Certified correlations of a spin-(1, ½) Heisenberg strip with two sites, two triangles and four squares per cell

Each cell n ∈ ℤ has spins aₙ and bₙ of lengths 1 and ½ (ħ = 1), and

H = Σₙ [−2 (aₙ·bₙ + aₙ·aₙ₊₁ + bₙ·bₙ₊₁ + aₙ·bₙ₊₁) + bₙ·aₙ₊₂].

Bound the mean of O = aₙ·aₙ₊₂, averaged over n, in every ground state, and then other correlations.

Bounds, including those on probabilities, are rounded outwards (lower ones down, upper ones up). Widths and probabilities come from the printed bounds.

The spectrum of O runs from −2 to 1. A matrix-product state of bond dimension χ = 48 has energy at most U = −4.0632 per cell. A ground state of H is a trial state for H + tΣₙO, so if that operator's energy is at least L(t), then t⟨O⟩ ≥ L(t) − U.

For t = 0.5, that operator is the sum of the translates of

K = −0.8 a₁·b₁ − 1.2 a₂·b₂ − 0.6 a₁·a₂ − 1.4 a₂·a₃ − 2 b₁·b₂ − 2 a₁·b₂ + b₁·a₃ + 0.5 a₁·a₃.

The lowest sectors of K begin at −4.208 for total spin 2, −4.2794 for 3 and −3.5 for 4. So ⟨O⟩ ≥ (−4.280 + 4.0632)/0.5 ≥ −0.434.

For t = −0.5, take

K = −a₁·b₁ − a₂·b₂ − a₁·a₂ − a₂·a₃ − 2 b₁·b₂ − 2 a₁·b₂ + b₁·a₃ − 0.5 a₁·a₃.

The lowest sectors of K begin at −3.159 for total spin 2, −4.480 for 3 and −4.5 for 4. So ⟨O⟩ ≤ (−4.5 + 4.0632)/(−0.5) ≤ 0.874.

Averaged over translations, any state's density matrix on the consecutive sites b₁, a₂, b₂, a₃, b₃, a₄, b₄, a₅, b₅ (written b₁…b₅) has equal marginals on its first and last seven spins. Minimizing the energy over all such matrices, at round values of t picked with hindsight from the optimization below, gives:

t | L(t) | ⟨O⟩
−0.5 | −4.501 | ≤ 0.876
−0.2 | −4.2244 | ≤ 0.806
−0.1 | −4.1515 | ≤ 0.883
0.1 | −4.0528 | ≥ 0.104
0.2 | −4.0284 | ≥ 0.174
0.5 | −4.051 | ≥ 0.024

With t optimized for each side, and shown rounded, the interval closes as follows. Each row rests on separate certificates, which are not printed. Widths are fractions of the operator's spectral range.

best cluster tried of each length, by L(0) | L(0) | best t (lower, upper) | ⟨O⟩ | width | time
a₁…a₃ | −4.261 | 0.68, −0.292 | −0.369 to 0.784 | 38% | 0.1 s
b₁…a₄ | −4.147 | 0.24299, −0.292 | −0.076 to 0.784 | 29% | 0.2 s
a₁…a₄ | −4.125 | 0.374, −0.292 | 0.003 to 0.784 | 26% | 0.3 s
b₁…a₅ | −4.101 | 0.2314, −0.292 | 0.135 to 0.784 | 22% | 0.8 s
b₁…b₅ | −4.096 | 0.208, −0.29 | 0.174 to 0.784 | 20% | 4 s

Without any U, b₁…b₅ allows −2 to 1; with U = −3.99999 (χ = 1), −0.065 to 1; with U = −4.004 (χ = 4), −0.052 to 0.987; with U = −4.016 (χ = 8), −0.012 to 0.946.

The same method bounds other means. The last two columns, from the density matrix that gives L(0) and from the trial state, are uncertified.

operator | spectral range | proved on b₁…b₅ | width | at L(0) | trial state
aₙ·bₙ | 1.5 | 0.354 to 0.473 | 7.9% | 0.413 | 0.432
aₙ·aₙ₊₁ | 3 | 0.779 to 0.946 | 5.6% | 0.860 | 0.886
bₙ·bₙ₊₁ | 1 | 0.193 to 0.237 | 4.4% | 0.215 | 0.221
aₙ·bₙ₊₁ | 1.5 | 0.479 to 0.5 | 1.4% | 0.498 | 0.498
bₙ·aₙ₊₂ | 1.5 | −0.358 to 0.221 | 39% | −0.124 | 0.011
bₙ·aₙ₊₁ | 1.5 | 0.059 to 0.374 | 21% | 0.197 | 0.261
aₙ·aₙ₊₂ | 3 | 0.174 to 0.784 | 20% | 0.456 | 0.566
bₙ·bₙ₊₂ | 1 | 0.041 to 0.196 | 16% | 0.113 | 0.139
aₙ·bₙ₊₂ | 1.5 | 0.364 to 0.496 | 8.8% | 0.445 | 0.451

These averages over n have consequences. The spins aₙ and bₙ add up to ½ with mean probability 1.8 to 9.8%. The spins aₙ and bₙ₊₁ add up to ½ with mean probability 0.0 to 1.4%. The spins bₙ and aₙ₊₂ add up to ½ with mean probability 18.6 to 57.2%. The sign of ⟨bₙ·aₙ₊₂⟩ stays open.